Searching for the best lower bound from a fixed number of operators: two C–C σ bonds and one C–H σ bond of methylcyclopropane with its C1–C2 bond stretched to 3.75 Å

Methylcyclopropane (C₄H₈, SMILES CC1CC1, with its heavy atoms numbered from the left), with its C1–C2 bond stretched from 1.51 to 3.75 Å. Bond lengths in Å: C2–C4 1.50; C2–H8 1.08. We keep 6 electrons in 6 atom-centred combinations of RHF/6-31G orbitals, and freeze the other 26. They are 1 = sp(C2→H8), 2 = s(H8), 3 = sp(C2→C4), 4 = sp(C4→C2), 5 = sp(C1→C2), 6 = sp(C2→C1).

Let a_p and b_p remove an up and a down electron from orbital p, and E_pq = a_p†a_q + b_p†b_q. Then H = Σ h_pq E_pq + ½ Σ (pq|rs) (E_pq E_rs − δ_qr E_ps) is defined by these rounded integrals, with h_pq = h_qp and (pq|rs) = (qp|rs) = (rs|pq). Any others are set to zero. That can drop small repulsion integrals, apart from their mean field, which we add to h. With that and the rounding, this H is only a model of the active space. Energies are in millihartree.
h11 = −2614, h22 = −1947, h33 = −2546, h44 = −1946, h55 = −1175, h66 = −2316, h12 = −411, h13 = −125, h14 = −57, h15 = 8, h16 = −27, h23 = −49, h24 = −40, h25 = −6, h26 = 17, h34 = −415, h35 = 15, h36 = −24, h45 = 13, h46 = 12, h56 = 24
(11|11) = 825, (11|22) = 500, (11|33) = 637, (11|44) = 346, (11|55) = 162, (11|66) = 567, (22|22) = 816, (22|33) = 373, (22|44) = 250, (22|55) = 136, (22|66) = 345, (33|33) = 780, (33|44) = 465, (33|55) = 163, (33|66) = 559, (44|44) = 762, (44|55) = 138, (44|66) = 330, (55|55) = 546, (55|66) = 190, (66|66) = 593
(12|12) = 12, (13|13) = 65, (14|14) = 5, (16|16) = 59, (23|23) = 7, (26|26) = 8, (34|34) = 12, (36|36) = 52
(11|13) = 10, (11|14) = 23, (11|34) = −9, (11|36) = −32, (11|45) = −5, (11|46) = 14, (11|56) = −21, (22|12) = 17, (22|13) = 12, (22|14) = 13, (22|16) = −11, (22|23) = −23, (22|25) = −6, (22|26) = −36, (22|36) = −25, (22|46) = 6, (22|56) = −7, (33|12) = −17, (33|13) = 32, (33|14) = 6, (33|16) = −27, (33|23) = 23, (33|26) = 16, (33|34) = 14, (33|36) = 15, (33|45) = −5, (33|56) = −20, (44|12) = −5, (44|13) = 23, (44|14) = −25, (44|16) = −29, (44|23) = 16, (44|24) = −8, (44|26) = 6, (44|34) = 9, (44|45) = −7, (44|46) = −23, (44|56) = −9, (55|16) = 8, (55|26) = 5, (55|36) = 5, (55|56) = −10, (66|12) = −12, (66|13) = −14, (66|14) = 14, (66|16) = 22, (66|23) = 16, (66|26) = 18, (66|36) = 21, (66|46) = 12, (66|56) = −14
(12|36) = −5, (13|14) = −5, (13|16) = −18, (13|26) = −6, (13|34) = 8, (13|36) = −7, (13|46) = −5, (14|16) = 7, (15|16) = −5, (16|36) = 9, (16|46) = 6, (23|36) = 7, (26|36) = 8

E₀ is the lowest energy of this finite-basis H for 6 electrons with total spin 0. ⟨H⟩ is linear in the moments γ_pq = ⟨E_pq⟩ and Γ(pq|rs) = ⟨E_pq E_rs⟩ − δ_qr γ_ps, the spin-free one- and two-electron reduced density matrices (RDMs). As H is real, we can take the state to be real, with γ_pq = γ_qp and Γ(pq|rs) = Γ(rs|pq) = Γ(qp|sr). Minimizing ⟨H⟩ over all values of the moments that meet a chosen set of necessary conditions is a semidefinite program, and gives a lower bound (the variational 2-RDM method, or bootstrap).

Our operators are the excitations E_pq, the triplet excitations M_pq = √6 b_p†a_q, the singlet pairs S_pq = b_q a_p + b_p a_q, the triplet pairs T_pq = √6 a_q a_p, the hole pairs S† and T†, and c_p = √2 a_p and c†. The square roots only clear fractions. Averaging a state over all directions of its spin leaves γ and Γ unchanged, so we always do so, for trial states too. Then γ and Γ determine the averages of our operators' products. Normal ordering gives
⟨E_pq†E_rs⟩ = δ_pr γ_qs + Γ(qp|rs)
⟨M_pq†M_rs⟩ = 3δ_pr γ_qs − Γ(qp|rs) − 2Γ(qs|rp)
⟨S_pq†S_rs⟩ = Γ(pr|qs) + Γ(ps|qr)

The N-representability conditions that we impose are:
- Sum rules, two for the number of electrons and one for the total spin: Σ γ_pp = 6, Σ_r Γ(pq|rr) = 5γ_pq and Σ_r Γ(pr|rq) = −γ_pq.
- Box bounds: 0 ≤ γ_pp ≤ 2, 0 ≤ Γ(pp|qq) ≤ 4, and any other γ is within ±1 and Γ within ±2.
- ⟨A†A⟩ ≥ 0 for each single operator A above.
- The square O†O has ⟨O†O⟩ ≥ 0 for every real combination O of the operators in a chosen basis, so that their moment matrix ⟨A†B⟩ is positive semidefinite. It has a block for each type of operator, and the constant 1 counts as type E. Complete blocks give the P (S, T), Q (S†, T†) and G (E, M) conditions.

This H is small enough to diagonalize, so we do that first. To make a trial state, we take the main kets of the exact lowest state, and optimize and round their amplitudes. This trial state, which we don't normalize, gives an upper bound. In its kets, pq creates the singlet pair a_p†b_q† + a_q†b_p†, and pp creates a_p†b_p†.
ψ = 20|12 34 56⟩ + 19|11 34 56⟩ + 17|11 44 56⟩ + 17|12 33 56⟩ + 17|12 44 56⟩ + 15|11 33 56⟩ + 15|22 34 56⟩ + 13|22 33 56⟩ + 11|22 44 56⟩ + 5|11 34 55⟩ − 4|11 25 34⟩ + 4|11 33 55⟩ + 4|11 34 66⟩ + 4|11 44 66⟩ + 4|12 33 55⟩ + 4|12 34 55⟩ + 4|12 34 66⟩ + 4|12 44 66⟩ − 3|11 25 33⟩ − 3|11 25 44⟩ − 3|11 33 45⟩ + 3|11 33 66⟩ + 3|11 44 55⟩ − 3|12 33 45⟩ + 3|12 33 66⟩ + 3|22 33 55⟩ + 3|22 33 66⟩ + 3|22 34 66⟩ + 3|22 44 66⟩ + 2|11 35 44⟩ + 2|12 35 44⟩ + 2|12 44 55⟩ + 2|15 22 33⟩ + 2|15 22 34⟩ + 2|15 22 44⟩ − 2|22 33 45⟩ + 2|22 34 55⟩ + |15 23 46⟩ + |22 35 44⟩
Its energy is U ≈ −8907.152, and its correlation energy, counted from the determinant of its most occupied natural orbitals, is 154. The orbitals hold 1.12, 0.90, 1.00, 1.00, 1.00 and 0.98 electrons. By the gap we mean U minus the lower bound, and by a gain or loss a rise or fall of the lower bound. We also solve with complete blocks beforehand, and use that bound and E₀ to judge our progress and decide when to stop.

We start with the operators that act only within orbitals {1, 2, 3, 4}:
Block E: 1, E11, E12, E13, E14, E21, E22, E23, E24, E31, E32, E33, E34, E41, E42, E43, E44
Block M: M11, M12, M13, M14, M21, M22, M23, M24, M31, M32, M33, M34, M41, M42, M43, M44
Block S: S11, S12, S13, S14, S22, S23, S24, S33, S34, S44
Block S†: S11†, S12†, S13†, S14†, S22†, S23†, S24†, S33†, S34†, S44†
Block T: T12, T13, T14, T23, T24, T34
Block T†: T12†, T13†, T14†, T23†, T24†, T34†
Block c: all but c5 and c6
Block c†: all but c5† and c6†
The bound is then −12059.

We may add 9 operators, and want the smallest gap. We first choose them greedily. At each step we look for single operators or small groups that would rule out the current minimizer, and shortlist them, mainly by cheap estimates that use ψ. We try each candidate by solving again, and keep the one that raises the bound most per operator. Those that we show or work through are picked afterwards: the winner, and a sample that favours large gains and violations. Choices are made before rounding, and ties or very near ties are broken arbitrarily. Gains, losses and computed bounds follow from the rounded gaps, so a very small gain or loss shows as zero. Moments, matrix entries, weights and other diagnostics are each rounded from unrounded values, so they can disagree in the last digits, or show as zero when small. Numbers are computed in floating point unless they are called proved. Proved bounds are rounded outwards, and the windows between them come from the printed numbers. By the minimizer we mean the optimal moments, taken near their analytic centre if they aren't unique.

In tables, O combines the new operators, and perhaps some already in the basis, so that its square has a negative average at the minimizer.

Steps 1 to 4, showing only what we keep:
step | gap | add | O | ⟨O†O⟩ | in ψ | gain
1 | 3152 | E16, E63, E66 | E13 − 0.9 E16 − 0.9 E63 − 0.9 E66 | −18 | 2.1 | 1588
2 | 1564 | E62 | E62 + 0.8 E66 | −4.2 | 1.0 | 399
3 | 1165 | S66 | S66 + 0.9 S23 | −6.8 | 0.47 | 306
4 | 859 | E64 | E64 + 0.8 E66 | −4.1 | 1.1 | 259

The dual solution is a certificate: it writes ⟨H⟩ as the bound plus nonnegative terms, such as weighted squares. A term's slack is its value in ψ, so the slacks add up to the gap and show where the bound, or ψ, falls short. In a tight certificate, an operator's square can therefore have a large weight only if the operator nearly annihilates ψ. A certificate's split into squares isn't unique, so squares that we quote in different places can come from different splits.

Step 5. The gap is 600. We try 29 candidates, and show 8.
Terms with most slack, taking at most one from each block: the square of E16 + 0.95 E63 − 0.45 E44 + 0.31 E66 + … with weight 64 has 106; 24(2 − Γ(11|56)) has 38; 18(2 + Γ(16|63)) has 36.
(a) The minimizer has Γ(15|54) = 2 (0.00 in ψ; coefficient 0 in ⟨H⟩) and Γ(15|53) = 1.95 (0.00 in ψ; coefficient 0 in ⟨H⟩). For A = M55, B = M31 and C = M41,
⟨A†A⟩ = 3γ55 − 3Γ(55|55) = 2.99
⟨A†B⟩ = −Γ(13|55) − 2Γ(15|53) = −3.95, ⟨B†B⟩ = 3γ11 − 2Γ(11|33) − Γ(13|31) = 1.66
⟨A†C⟩ = −Γ(14|55) − 2Γ(15|54) = −4.00, ⟨B†C⟩ = −2Γ(11|34) − Γ(13|41) = −1.61, ⟨C†C⟩ = 3γ11 − 2Γ(11|44) − Γ(14|41) = 1.60
So O = A + 0.9B + 0.9C has ⟨O†O⟩ = −11, against 2.9 in ψ.
Adding M55 would constrain Γ(15|54), whose box-bound term has slack 24. It gains 72.
(b) The minimizer has Γ(22|25) = 2 (−0.01 in ψ; coefficient −12 in ⟨H⟩, counting every term with this moment), Γ(22|22) = 0.34, Γ(22|55) = 0.91 and Γ(25|52) = −0.73. For O = S25 − 0.9 S22,
⟨O†O⟩ = [Γ(22|55) + Γ(25|52)] + 1.62Γ(22|22) − 3.6Γ(22|25) = 0.18 + 0.55 − 7.20 = −6.47, against 1.0 in ψ.
Adding S25 would constrain Γ(22|25) and Γ(22|45), whose box-bound terms have slack 24 + 10 = 34. It gains 22.
(c) The minimizer has Γ(16|63) = −2 (0.00 in ψ; coefficient 18 in ⟨H⟩) and Γ(16|64) = −1.99 (0.00 in ψ; coefficient 12 in ⟨H⟩). For A = E61, B = E63 and C = E64,
⟨A†A⟩ = γ11 + Γ(16|61) = 0.57
⟨A†B⟩ = γ13 + Γ(16|63) = −1.96, ⟨B†B⟩ = γ33 + Γ(36|63) = 0.29
⟨A†C⟩ = γ14 + Γ(16|64) = −2.00, ⟨B†C⟩ = γ34 + Γ(36|64) = −0.01, ⟨C†C⟩ = γ44 + Γ(46|64) = 0.36
So O = A + 0.7B + 0.7C has ⟨O†O⟩ = −4.7, against 1.6 in ψ.
Adding E61 would constrain Γ(16|63), whose box-bound term has slack 36. It gains 123.
Gains from other candidates: E36 → 110; M56 → 32; S56 → 32; T26 → 44; T35 and T36 → 29.
We keep E61, which moves an electron from sp(C2→H8) to sp(C2→C1).

Step 6. The gap is 477. We try 27 candidates, and show 7.
Slack in each block or other part of the certificate, leaving out any that rounds to zero: box bounds 321, E 140, M 6, S 9, S† 1.
The off-diagonal moments that lower the minimizer's energy most, relative to ψ, are Γ(11|56) = 2 (0.44 in ψ; coefficient −42 in ⟨H⟩), Γ(33|56) = 2 (0.39 in ψ; coefficient −40 in ⟨H⟩), Γ(56|66) = 2 (0.19 in ψ; coefficient −28 in ⟨H⟩) and γ35 = −1 (0.01 in ψ; coefficient 30 in ⟨H⟩).
The minimizer has Γ(15|61) = 2 (−0.22 in ψ; coefficient −10 in ⟨H⟩), Γ(11|56) = 2 (0.44 in ψ; coefficient −42 in ⟨H⟩), γ11 = 1.11, γ66 = 0.99, Γ(11|11) = 0.53, Γ(55|66) = 0.99 and Γ(56|65) = 0.96. For O = M56 + 0.9 M11,
⟨O†O⟩ = [3γ66 − 2Γ(55|66) − Γ(56|65)] + 0.81[3γ11 − 3Γ(11|11)] − 1.8[Γ(11|56) + 2Γ(15|61)] = 0.03 + 1.41 − 10.80 = −9.36, against 1.5 in ψ.
Adding M56 would constrain Γ(11|56), Γ(33|56), Γ(15|61), Γ(22|56) and 3 more, whose box-bound terms have slack 38 + 35 + 18 + 9 + 11 = 111. It gains 33.
Other candidates:
add | O | ⟨O†O⟩ | in ψ | gain
E36 | E36 + 0.9 E32 − 0.7 E31 | −0.72 | 0.39 | 23
E54 | E54 − 0.7 E44 + 0.7 E66 | −5.0 | 0.74 | 65
E65 | E65 − E66 + 0.8 E22 | −6.8 | 1.7 | 53
M65 | M65 + 0.9 M11 | −9.3 | 1.6 | 33
S56 | S66 − 0.8 S56 | −5.0 | 0.66 | 32
c5 | c2 − c5 − 0.9 c1 | −2.7 | 1.1 | 46
We keep E54, which moves an electron from sp(C4→C2) to sp(C1→C2).

Step 7. The gap is 412. We try 24 candidates, and show 10.
Terms with most slack: the square of E63 + 0.69 E66 + 0.64 E16 − 0.52 + … with weight 37 has 70; 24(2 − Γ(11|56)) has 38; 22(2 − Γ(33|56)) has 35.
The minimizer has Γ(15|16) = 2 (0.00 in ψ; coefficient −10 in ⟨H⟩), Γ(15|61) = 2 (−0.22 in ψ; coefficient −10 in ⟨H⟩), γ11 = 1.12, γ66 = 0.99, Γ(15|51) = −0.44, Γ(16|16) = −0.09 and Γ(16|61) = −0.65. For O = E51 − 0.8 E16 − 0.7 E61,
⟨O†O⟩ = [γ11 + Γ(15|51)] + 0.64[γ66 + Γ(16|61)] + 0.49[γ11 + Γ(16|61)] − 1.6Γ(15|16) − 1.4Γ(15|61) + 1.12Γ(16|16) = 0.68 + 0.22 + 0.23 − 3.20 − 2.80 − 0.10 = −4.97, against 1.4 in ψ.
Adding E51 would constrain Γ(15|16), Γ(15|61) and γ15, whose box-bound terms have slack 20 + 18 + 16 = 54. It gains 42.
Other candidates:
add | O | ⟨O†O⟩ | in ψ | gain
E15 | E15 − E16 | −5.1 | 0.57 | 48
E52 | E52 − 0.6 E22 + 0.6 E62 | −4.3 | 0.89 | 43
E53 | E63 + 0.8 E53 | −2.5 | 0.53 | 39
E56 | E56 − E66 + 0.9 E22 | −5.2 | 2.5 | 49
E65 | E65 − E66 + 0.8 E22 | −6.8 | 1.7 | 48
M15 | M12 − M15 − 0.7 M11 | −5.5 | 1.4 | 0
M56 | M56 + 0.9 M11 | −9.4 | 1.5 | 35
M65 | M65 + 0.9 M11 | −9.3 | 1.6 | 34
c5 | c2 − c5 − 0.9 c1 | −2.7 | 1.1 | 42
We keep E56, which moves an electron from sp(C2→C1) to sp(C1→C2).

With 9 operators added, the bound is −9270 and the gap is 363.

Later choices can make earlier ones redundant, so we next try swaps. We take out each of the added operators in turn, try up to 20 likely others in its place, and list the best of them. For up to seven rounds we make the best swap, unless it gains very little. After the first round, a table may show only the best swap and a random sample of the others.

Swap 1. The gap is 363.
take out | gap without it | put in | gap then
E16 | 528 | E36 | 390
E54 | 432 | E45 | 370
E56 | 412 | E15 | 364
E61 | 487 | E36 | 375
E62 | 750 | E26 | 452
E63 | 904 | E36 | 385
E64 | 632 | E46 | 373
E66 | 1090 | E55 | 363
S66 | 521 | E36 | 360
Without S66, the minimizer has Γ(36|36) = −2 (0.00 in ψ; coefficient 52 in ⟨H⟩), γ33 = 1.02, γ66 = 0.98 and Γ(36|63) = −0.93. For O = E36 + E63,
⟨O†O⟩ = [γ66 + Γ(36|63)] + [γ33 + Γ(36|63)] + 2Γ(36|36) = 0.05 + 0.09 − 4.00 = −3.86, against 1.0 in ψ.
We swap S66 for E36.

Swap 2. The gap is 360.
take out | gap without it | put in | gap then
E16 | 547 | S66 | 390
E36 | 521 | S66 | 363
E54 | 429 | E26 | 364
E56 | 409 | E26 | 346
E61 | 510 | S66 | 375
E64 | 656 | E46 | 369
Without E56, the minimizer has Γ(26|26) = −2 (0.00 in ψ; coefficient 8 in ⟨H⟩), γ22 = 0.90, γ66 = 1.00 and Γ(26|62) = 0.00. For O = E26 + E62,
⟨O†O⟩ = [γ66 + Γ(26|62)] + [γ22 + Γ(26|62)] + 2Γ(26|26) = 1.00 + 0.90 − 4.00 = −2.10, against 1.0 in ψ.
We swap E56 for E26.

Swap 3. The gap is 346.
Off the diagonal, the energy is lowered most by Γ(11|56) = 2 (0.44 in ψ; coefficient −42 in ⟨H⟩), Γ(33|56) = 2 (0.39 in ψ; coefficient −40 in ⟨H⟩), Γ(56|66) = 2 (0.19 in ψ; coefficient −28 in ⟨H⟩) and γ35 = −1 (0.01 in ψ; coefficient 30 in ⟨H⟩).
take out | gap without it | put in | gap then
E16 | 548 | S66† | 404
E26 | 409 | E65 | 359
E36 | 490 | S66 | 371
E54 | 410 | E45 | 348
E61 | 514 | S66 | 394
E62 | 431 | M26 | 379
E63 | 481 | S66 | 361
E64 | 646 | E46 | 360
E66 | 1065 | E55 | 346
These swaps would gain very little, if anything, so we stop.

A greedy search favours the blocks that it has already opened. So for each block that lacks more than 6 operators at the start, we also try filling it first, and using the others only once it stops gaining. In both stages we undo any last steps that gain little per operator. These are the operators picked, with the gap after each:
Block E first: E16, E63 and E66 → 1564; E62 → 1165; E64 → 882; E36 → 624; E61 → 474; E54 → 409; E26 → 346.
Block M first: M61 → 2699; M62 → 2331; M63 → 1978; M64 → 1646; M16 → 1328; M55 → 1103; M26 → 881; M36 → 732; M46 → 557.
Block S first: S66 → 2828; S16 → 2474; S36 → 2185; S26 → 1912; S46 → 1616; S15 → 1579; S25, S45 and S56 → 1339.
Block S† first: S66† → 2828; S16† → 2449; S36† → 2144; S26† → 1823; S46† → 1606; S15† → 1579; S25† → 1502; S56† → 1441; S45† → 1399.
Block T first: T16 and T36 → 3080; T26 → 3053; T46 → 3005; T25, T45 and T56 → 2909; T35 → 2796; T15 → 2710.
Block T† first: T36† → 3080; T16† → 2963; E16 → 2422; E55 → 1939; E63 → 1406; E62 → 1081; S66 → 793; E64 → 571; E61 → 465.
We also try a beam search, with a tighter shortlist. It extends each basis by only its most promising candidates, and keeps the best four such bases of each size, counting those with equal gaps as one. It picks these, with the gap after each: E55 → 2661; E16 → 2098; E63 → 1564; E62 → 1165; S66 → 859; E64 → 600; E61 → 477; E45 → 414; E65 → 361.

We can also work downwards, by completing blocks and then repeatedly dropping the new operators that the certificate needs least, until few enough are left:
blocks completed | new operators | gap with them all | left after pruning | gap
E | 20 | 37.9 | E16, E26, E36, E46, E56, E61, E63, E65, E66 | 368
M | 20 | 169.9 | M16, M26, M36, M46, M61, M62, M63, M64, M66 | 557
all | 84 | 13.08 | E16, E26, E36, E46, E56, E61, E63, E65, E66 | 368
We also try completing block S or block S†, but even that doesn't beat the greedy choice, so we don't prune them.

The best choice that we kept is E16, E26, E36, E54, E61, E62, E63, E64 and E66, with a gap of 346 against the greedy 363. It has 7 operators in common with the greedy choice.

Completing every block, which gives all of P, Q and G, would leave a gap of 13.08. Adding the T1 and T2 conditions as well, ⟨O†O + OO†⟩ ≥ 0 for every cubic O, would leave 6.52.

The sum-of-squares certificate for the conditions that we chose, rounded to rational numbers and verified in exact arithmetic, proves E₀ ≥ −9254. These are some of its main squares:
weight | operator | slack
689 | E11 + 0.6 E33 + 0.55 E22 − 2.98 + … | 6
425 | E44 + 0.48 E33 + 0.25 E66 − 1.97 + … | 4
314 | E22 + 0.45 E12 − 0.36 E21 − 1.13 + … | 2
266 | E33 + 0.44 E43 − 0.36 E34 − 1.35 + … | 4
80 | M11 − 0.67 M12 + 0.29 M21 − 0.28 M34 + … | 2
66 | M33 − 0.66 M34 + 0.46 M43 − 0.14 M42 + … | 1
The sum E11 + E22 counts the electrons in sp(C2→H8) and s(H8) together, and that number fluctuates much less than its parts: its variance is 0.013 in ψ, against 0.41 for E11 alone.
The sum E33 + E44 counts the electrons in sp(C2→C4) and sp(C4→C2) together, and that number fluctuates much less than its parts: its variance is 0.0086 in ψ, against 0.41 for E44 alone.
The operator E22 − 0.9 E21 takes an electron from the antibonding combination of s(H8) and sp(C2→H8), φ2 − 0.9φ1 (where φ_p is orbital p), which holds only 0.03 electrons. So its square averages to only 0.066 in ψ, against 1.2 for E22 alone.

With the trial state, we have proved −9254 ≤ E₀ ≤ −8907, a window of 347, or 2.3 times ψ's correlation energy. Our earlier diagonalization gave E₀ ≈ −8914, so the lower bound is off by 340 and the upper by 7.